A wire network of eight cells at flux 1/5 per square

· · · 1 ·
· · 2 2 3
4 4 4 5 ·
4 6 4 4 ·
7 · · 8 ·

Equal digits mark the unit squares of one cell, and thin wires follow the cells' outlines. With f = 1/5 flux quanta per square, bound the lowest eigenvalue λ of (−i d/ds − a)², where a is the vector potential along a wire and junctions are Kirchhoff. In a superconductor, λ sets the Little–Parks shift of Tc.

Bounds are rounded outwards (lower ones down, upper ones up). Percentages come from the printed bounds.

From the picture's lower left corner, the junctions are at A(3, 4), B(4, 4), C(2, 3), D(3, 3), E(4, 3), F(4, 2), G(0, 1), H(1, 1), I(2, 1), J(3, 1), K(4, 1). A ring of length P whose flux is δ from an integer costs at least (2πδ/P)². Share out each wire's kinetic energy among rings:

cells enclosed | wires | P | flux | level | share | share×level ≥
1 | AB AB′ | 4 | 1/5 | π²/100 | 1/6 | 0.0164
3 | BE BE′ | 4 | 1/5 | π²/100 | 1/6 | 0.0164
5 | DE DF EF | 4 | 1/5 | π²/100 | 1/3 | 0.0328
6 | HI HI′ | 4 | 1/5 | π²/100 | 1/3 | 0.0328
7 | GH GH′ | 4 | 1/5 | π²/100 | 1/3 | 0.0328
8 | JK JK′ | 4 | 1/5 | π²/100 | 1/3 | 0.0328
1, 2 | AB′ AC BE CD DE | 8 | 3/5 | π²/100 | 1/6 | 0.0164
2, 3 | AB AC BE′ CD DE | 8 | 3/5 | π²/100 | 1/6 | 0.0164
4, 6 | CD CG DF FK GH HI IJ JK | 12 | 7/5 | π²/225 | 1/3 | 0.0146
4, 5, 6 | CD CG DE EF FK GH HI IJ JK | 12 | 8/5 | π²/225 | 1/3 | 0.0146
1, 2, 4, 5, 7, 8 | AB′ AC BE CG EF FK GH′ HI′ IJ JK′ | 22 | 12/5 | 4π²/3025 | 1/6 | 0.0021
2, 3, 4, 5, 7, 8 | AB AC BE′ CG EF FK GH′ HI′ IJ JK′ | 22 | 12/5 | 4π²/3025 | 1/6 | 0.0021

No wire's shares may exceed 1 in all, and each wire collects share×level from every ring through it. The phase θ is for later.

wire | cells beside it | ℓ | θ = 2πf∫x dy | share used | cost per probability
AB | 1, 2 | 1 | 0 | 1/2 | 0.0164 + 0.0164 + 0.0021 = 0.0349
AB′ | 1 | 3 | −2π/5 | 1/2 | 0.0164 + 0.0164 + 0.0021 = 0.0349
AC | 2 | 2 | −4π/5 | 2/3 | 0.0164 + 0.0164 + 0.0021 + 0.0021 = 0.0370
BE | 2, 3 | 1 | −8π/5 | 1/2 | 0.0164 + 0.0164 + 0.0021 = 0.0349
BE′ | 3 | 3 | −2π | 1/2 | 0.0164 + 0.0164 + 0.0021 = 0.0349
CD | 2, 4 | 1 | 0 | 1 | 0.0164 + 0.0164 + 0.0146 + 0.0146 = 0.0620
CG | 4 | 4 | 0 | 1 | 0.0146 + 0.0146 + 0.0021 + 0.0021 = 0.0334
DE | 2, 5 | 1 | 0 | 1 | 0.0328 + 0.0164 + 0.0164 + 0.0146 = 0.0802
DF | 4, 5 | 2 | −6π/5 | 2/3 | 0.0328 + 0.0146 = 0.0474
EF | 5 | 1 | −8π/5 | 1 | 0.0328 + 0.0146 + 0.0021 + 0.0021 = 0.0516
FK | 4 | 1 | −8π/5 | 1 | 0.0146 + 0.0146 + 0.0021 + 0.0021 = 0.0334
GH | 4, 7 | 1 | 0 | 1 | 0.0328 + 0.0146 + 0.0146 = 0.0620
GH′ | 7 | 3 | 2π/5 | 2/3 | 0.0328 + 0.0021 + 0.0021 = 0.0370
HI | 6 | 1 | 0 | 1 | 0.0328 + 0.0146 + 0.0146 = 0.0620
HI′ | 4, 6 | 3 | −2π/5 | 2/3 | 0.0328 + 0.0021 + 0.0021 = 0.0370
IJ | 4 | 1 | 0 | 1 | 0.0146 + 0.0146 + 0.0021 + 0.0021 = 0.0334
JK | 4, 8 | 1 | 0 | 1 | 0.0328 + 0.0146 + 0.0146 = 0.0620
JK′ | 8 | 3 | 2π/5 | 2/3 | 0.0328 + 0.0021 + 0.0021 = 0.0370

The cheapest wire bounds the whole, so λ ≥ 0.0334, set by CG, FK and IJ. From above, London's trial state has constant modulus. If its phase winds (0, 1, 0, 1, 0, 0, 0, 0) times around the cells, its loop currents 2πj obey Kirchhoff's equations, with lengths as resistances and winding − flux as the source:

4j₁ − j₂ = −1/5
−j₁ + 6j₂ − j₃ − j₄ − j₅ = 1 − 2/5
−j₂ + 4j₃ = −1/5
−j₂ + 14j₄ − 2j₅ − 3j₆ − j₇ − j₈ = 1 − 6/5
−j₂ − 2j₄ + 4j₅ = −1/5
−3j₄ + 4j₆ = −1/5
−j₄ + 4j₇ = −1/5
−j₄ + 4j₈ = −1/5

Thus j ≈ (−0.03164, 0.07345, −0.03164, −0.04291, −0.05309, −0.08218, −0.06073, −0.06073), and Σj×(right side) ≈ 0.11665. Times 4π², over the total length 33, this gives λ ≤ 0.1396. The windings (0, 0, 0, 2, 0, 0, 0, 0) give the next-lowest value, 0.1512.

Solving on each wire gives an exact count. The levels below k² number Σ⌊kℓ/π⌋ plus the negative pivots of the Hermitian matrix with diagonal Σ cot kℓ and off-diagonals −Σexp(iθ)/sin kℓ.

Here every kℓ is below π, so only the pivots count.

k | pivots, A to K | count
0.3289 | 4.89, 4.46, 3.60, 4.49, 5.07, 4.23, 3.34, 3.19, 2.35, 2.45, 0.0078 | 0
0.329 | 4.88, 4.45, 3.60, 4.49, 5.07, 4.23, 3.34, 3.19, 2.35, 2.44, −0.00056 | 1

The count gives 0.108175 ≤ λ ≤ 0.108241. The rings reach 31% of that upper bound, and London's exceeds it by 29%.

The three methods at this and other fields:

flux f | rings' bound, best shares | λ | London's bound | windings
1/12 | 0.0171 | 0.0329 to 0.0330 | 0.0346 | (0, 0, 0, 1, 0, 0, 0, 0)
1/6 | 0.0423 | 0.0810 to 0.0811 | 0.119 | (0, 1, 0, 1, 0, 0, 0, 0)
1/5 | 0.0351 | 0.108175 to 0.108241 | 0.140 | (0, 1, 0, 1, 0, 0, 0, 0)
1/4 | 0.0474 | 0.121 to 0.122 | 0.138 | (0, 1, 0, 2, 0, 0, 0, 0)
1/3 | 0.0277 | 0.168 to 0.169 | 0.225 | (0, 1, 0, 3, 0, 0, 0, 0)
5/12 | 0.0359 | 0.192 to 0.193 | 0.326 | (0, 1, 0, 3, 0, 0, 0, 0)
1/2 | 0.0593 | 0.203 to 0.204 | 0.454 | (0, 1, 0, 3, 1, 0, 1, 1)